Vibrational levels v = 0 to 6 of ¹¹⁵In³¹P

The ³Π state of ¹¹⁵In³¹P, not rotating and with electron spin ignored, is modelled in cm⁻¹ on the whole line by

H = −1.354 d²/dx² + V, V = 17160y² − 100y³ + 1400y⁴ + 700y⁵ + 300y⁶, y = 1 − e⁻ˣ < 1.

Here x = 1.4(r − 2.441) for a bond length r in Å, and the reduced mass 24.397 u gives the kinetic coefficient K = 1.354. V was fitted to CCSD(T)/def2-TZVPP energies from 2.22 to 2.85 Å (rms error 0.3 cm⁻¹ about its unrounded minimum) and made to keep a single well outside that range; the rounded numbers define H.

Enclose the eigenvalues E₀ < … < E₆. Could a single Morse curve have these 7 levels? All claims are about this model, not about experiment.

Bounds, including derived ones and any figure marked "at least", are rounded outwards (lower ones down, upper ones up). Unless stated otherwise, widths and differences come from the printed numbers.

A lower bound on E₆ from a trial function needs one on E₇ first. The Morse curve M = 17400y² − 12 lies under V, since V − M ≈ 12 − 240y² − 100y³ + 1400y⁴ + 700y⁵ + 300y⁶ is never negative for y ≤ 1 (Sturm's theorem). Its levels, 306.9827(v + ½) − 1.354(v + ½)² − 12, are lower bounds by the min–max principle: E₀ ≥ 141.1, E₁ ≥ 445.4, E₂ ≥ 746.9, E₃ ≥ 1045.8, E₄ ≥ 1342.0, E₅ ≥ 1635.4, E₆ ≥ 1926.1 and E₇ ≥ 2214.2.

As trial functions take φ_v = exp(−(112.56 − v)x − 113.07e⁻ˣ) L_v^(225.12 − 2v)(226.14e⁻ˣ), with L a Laguerre polynomial. They are the eigenfunctions of a Morse curve close to 17311(y − 8.84×10⁻⁵)², and their mean energies ε and variances σ² are rational. Kato's inequalities, ε − σ²/(β − ε) ≤ E_v ≤ ε + σ²/(ε − α) for E_(v−1) ≤ α < ε < β ≤ E_(v+1), pass each level's best bound so far to its neighbour. Going down, the first step is 1931.20515 − 5.2149/(2214.2 − 1931.20515) for E₆. Going up from E₀ ≤ 152.1721, the first step is 454.63356 + 1.004/302.46146 for E₁.

v | ε | σ² | lower | upper
0 | 152.17208 | 0.5285 | 152.1703 | 152.1721
1 | 454.63356 | 1.004 | 454.6302 | 454.6369
2 | 754.70341 | 1.719 | 754.6976 | 754.7092
3 | 1052.38877 | 2.146 | 1052.3815 | 1052.3960
4 | 1347.69649 | 2.327 | 1347.6885 | 1347.7044
5 | 1640.63318 | 2.915 | 1640.6231 | 1640.6432
6 | 1931.20515 | 5.2149 | 1931.1867 | 1931.2231

Lehmann's method uses all functions at once: if (H − λ)(H − 2214.2) is negative on a j-dimensional space, at least j levels lie between λ and 2214.2, and as at most 7 lie below that, E_(7−j) > λ. Take exp(−(106.56 + k)x − 113.07e⁻ˣ) for k = 0, …, N − 1, which span φ₀ to φ₆ at N = 7. With Ritz values from above, the widths for some of the levels, in parts per million of the fundamental (302.5 cm⁻¹), are as follows. The first row is the table above, and the others are taken before rounding. Only the first row's time includes optimizing the exponents.

functions | E₀ | E₁ | E₃ | E₄ | E₅ | E₆ | time
one each | 6.0 | 22 | 48 | 53 | 66 | 120 | 800 ms
N = 7 | <0.001 | 0.0077 | 1.4 | 4.8 | 13 | 56 | 7 ms
N = 11 | <0.001 | <0.001 | <0.001 | <0.001 | 0.0012 | 4.2 | 10 ms
N = 15 | <0.001 | <0.001 | <0.001 | <0.001 | <0.001 | <0.001 | 20 ms

For v = 4, ε is provably below E_v (by 0.00037), so the mean alone would have been a false upper bound. The best of these enclosures for ¹¹⁵In³¹P, rounded outwards, are:

v | E_v | E_v − 2E_(v−1) + E_(v−2)
0 | [152.17122, 152.17123] | –
1 | [454.63197, 454.63198] | –
2 | [754.70240, 754.70241] | [−2.39034, −2.39030]
3 | [1052.38874, 1052.38875] | [−2.38411, −2.38407]
4 | [1347.69686, 1347.69687] | [−2.37824, −2.37820]
5 | [1640.63226, 1640.63227] | [−2.37274, −2.37270]
6 | [1931.20007, 1931.20008] | [−2.36761, −2.36757]

A Morse spectrum has equal second differences, so these levels are not one. Extrapolating it from the lowest three gives 15E₂ − 24E₁ + 10E₀ for v = 6. That lies in [1931.08068, 1931.08117], and is too low by at least 0.11 cm⁻¹.

Gaps and ratios use the printed bounds unless stated. Intermediate decimals and uncertified values are each rounded from full precision.